A colour centre with 10 nuclei, in a field

An electron spin 1/2 has H = 100 Sᶻ + Σ A S·I (model values, MHz) with 3 × ¹³C (I = 1/2, A = 15), 3 × ¹³C (I = 1/2, A = 3), 3 × ¹³C (I = 1/2, A = −20) and 1 × ¹⁴N (I = 1, A = −50). Bound the lowest energy E at M = Sᶻ + Σ Iᶻ = −4, 0 and 2.

Bounds are rounded outwards (lower ones down, upper ones up), and the pieces' minima and the coefficients in Hψ/ψ are rounded down. Gains and percentages come from the printed bounds.

A star of bonds has no sign problem, so by Perron–Frobenius each group's total spin K is maximal in the lowest state, K = (3/2, 3/2, 3/2, 1). Give each a piece A S·K + βSᶻ − μm, with m = Sᶻ + Kᶻ. These sum to H − μM if Σβ = 100 + 3μ, and then E ≥ μM + the sum of their minima. Their lower Breit–Rabi levels are −A/4 − μm − ½√(A²(K+½)² + 2Aβm + β²), or AK/2 ± β/2 − μm in the stretched states m = ±(K+½). With μ = 0, β = (83, 17, 0, 0) gives E ≥ −54.443 − 11.082 − 15.000 − 25.000 = −105.525 at every M.

Barta's bound is E ≥ min Hψ/ψ for any ψ > 0, with the off-diagonal elements made negative. View a group as 2K qubits with n up, and take ψ = Π zⁿ. To the diagonal energy, flip-flops add −Σ|A|z(2K − n)/2 with the electron up, and −Σ|A|n/(2z) with it down.

M = −4. The basis state Sᶻ = −1/2, Kᶻ = (1/2, −3/2, −3/2, −1) gives E ≤ −(100 + 15×1/2 − 3×3/2 + 20×3/2 + 50×1)/2 = −91.5. With μ = −7.76 the minima are:
  A = 15, β = 119.37, at m = 0: −3.75 − ½√(30² + 119.37²) ≥ −65.292
  A = 3, β = −2.18, at m = −2 (stretched): 2.25 + 1.09 − 15.52 ≥ −12.180
  A = −20, β = −20.87, at m = −1: 5 − 7.76 − ½√(40² − 834.8 + 20.87²) ≥ −20.086
  A = −50, β = −19.6, at m = −3/2 (stretched): −25 + 9.8 − 11.64 ≥ −26.840
So E ≥ −65.292 − 12.180 − 20.086 − 26.840 + 31.04 = −93.358. With z = (4.93, 0.199, 0.526, 0.735), Hψ/ψ is at least:
  electron up, Σn = 1: −87.851 + 44.475n₁ + 1.798n₂ − 4.74n₃ − 6.625n₄, least at (0, 0, 0, 1): −94.476
  electron down, Σn = 2: −76.5 − 9.022n₁ − 9.038n₂ − 9.012n₃ − 9.014n₄, least at (0, 2, 0, 0): −94.576
So E ≥ −94.576 by Barta. Diagonalizing 14 states certifies [−93.35385, −93.35384], with ⟨Kᶻ⟩ ≈ (0.45, −1.50, −1.49, −0.98).

M = 0. The basis state Sᶻ = −1/2, Kᶻ = (3/2, 3/2, −3/2, −1) gives E ≤ −(100 + 15×3/2 + 3×3/2 + 20×3/2 + 50×1)/2 = −103.5. With μ = −1.3 the minima are:
  A = 15, β = 87.19, at m = 1: −3.75 + 1.3 − ½√(30² + 2615.7 + 87.19²) ≥ −55.171
  A = 3, β = 17.43, at m = 1: −0.75 + 1.3 − ½√(6² + 104.58 + 17.43²) ≥ −9.991
  A = −20, β = −4.75, at m = −2 (stretched): −15 + 2.375 − 2.6 ≥ −15.225
  A = −50, β = −3.77, at m = −3/2 (stretched): −25 + 1.885 − 1.95 ≥ −25.065
So E ≥ −55.171 − 9.991 − 15.225 − 25.065 = −105.452. With z = (3.96, 3.96, 1, 1), Hψ/ψ is at least:
  electron up, Σn = 5: −110.42 + 37.2n₁ + 7.44n₂, least at (0, 0, 3, 2): −110.42
  electron down, Σn = 6: −76.5 − 9.394n₁ − 1.879n₂, least at (3, 3, 0, 0): −110.319
So E ≥ −110.42 by Barta. Diagonalizing 68 states certifies [−104.72591, −104.72590], with ⟨Kᶻ⟩ ≈ (1.47, 1.50, −1.49, −0.99).

M = 2. The basis state Sᶻ = −1/2, Kᶻ = (3/2, 3/2, 1/2, −1) gives E ≤ −(100 + 15×3/2 + 3×3/2 − 20×1/2 + 50×1)/2 = −83.5. With μ = 7.6 the minima are:
  A = 15, β = 26.5, at m = 1: −3.75 − 7.6 − ½√(30² + 795 + 26.5²) ≥ −35.831
  A = 3, β = 5.2, at m = 1: −0.75 − 7.6 − ½√(6² + 31.2 + 5.2²) ≥ −13.204
  A = −20, β = 61.6, at m = −1: 5 + 7.6 − ½√(40² + 2464 + 61.6²) ≥ −31.725
  A = −50, β = 29.5, at m = −3/2 (stretched): −25 − 14.75 + 11.4 ≥ −28.350
So E ≥ −35.831 − 13.204 − 31.725 − 28.350 + 15.2 = −93.91. With z = (2.99, 19, 3.99, 1.43), Hψ/ψ is at least:
  electron up, Σn = 7: −267.475 + 29.925n₁ + 30n₂ + 29.9n₃ + 10.75n₄, least at (2, 0, 3, 2): −96.425
  electron down, Σn = 8: −76.5 − 10.009n₁ − 1.579n₂ + 7.493n₃ + 7.517n₄, least at (3, 3, 2, 0): −96.278
So E ≥ −96.425 by Barta. Diagonalizing 47 states certifies [−89.039, −89.038], with ⟨Kᶻ⟩ ≈ (1.45, 1.50, 0.32, −0.82).

Each bound's distance from the upper end of E's enclosure, relative to that end's gain below the basis state. The last two bounds optimize a log ψ that is quadratic in the n's:
M | gain | pieces | Barta | quadratic, lower | quadratic, upper
−4 | 1.85384 | 0.22% | 66% | −93.35385 (<0.01%) | −93.35384 (<0.01%)
0 | 1.2259 | 59% | 464% | −104.7271 (0.098%) | −104.72578 (<0.01%)
2 | 5.538 | 88% | 133% | −89.91 (16%) | −88.992 (0.83%)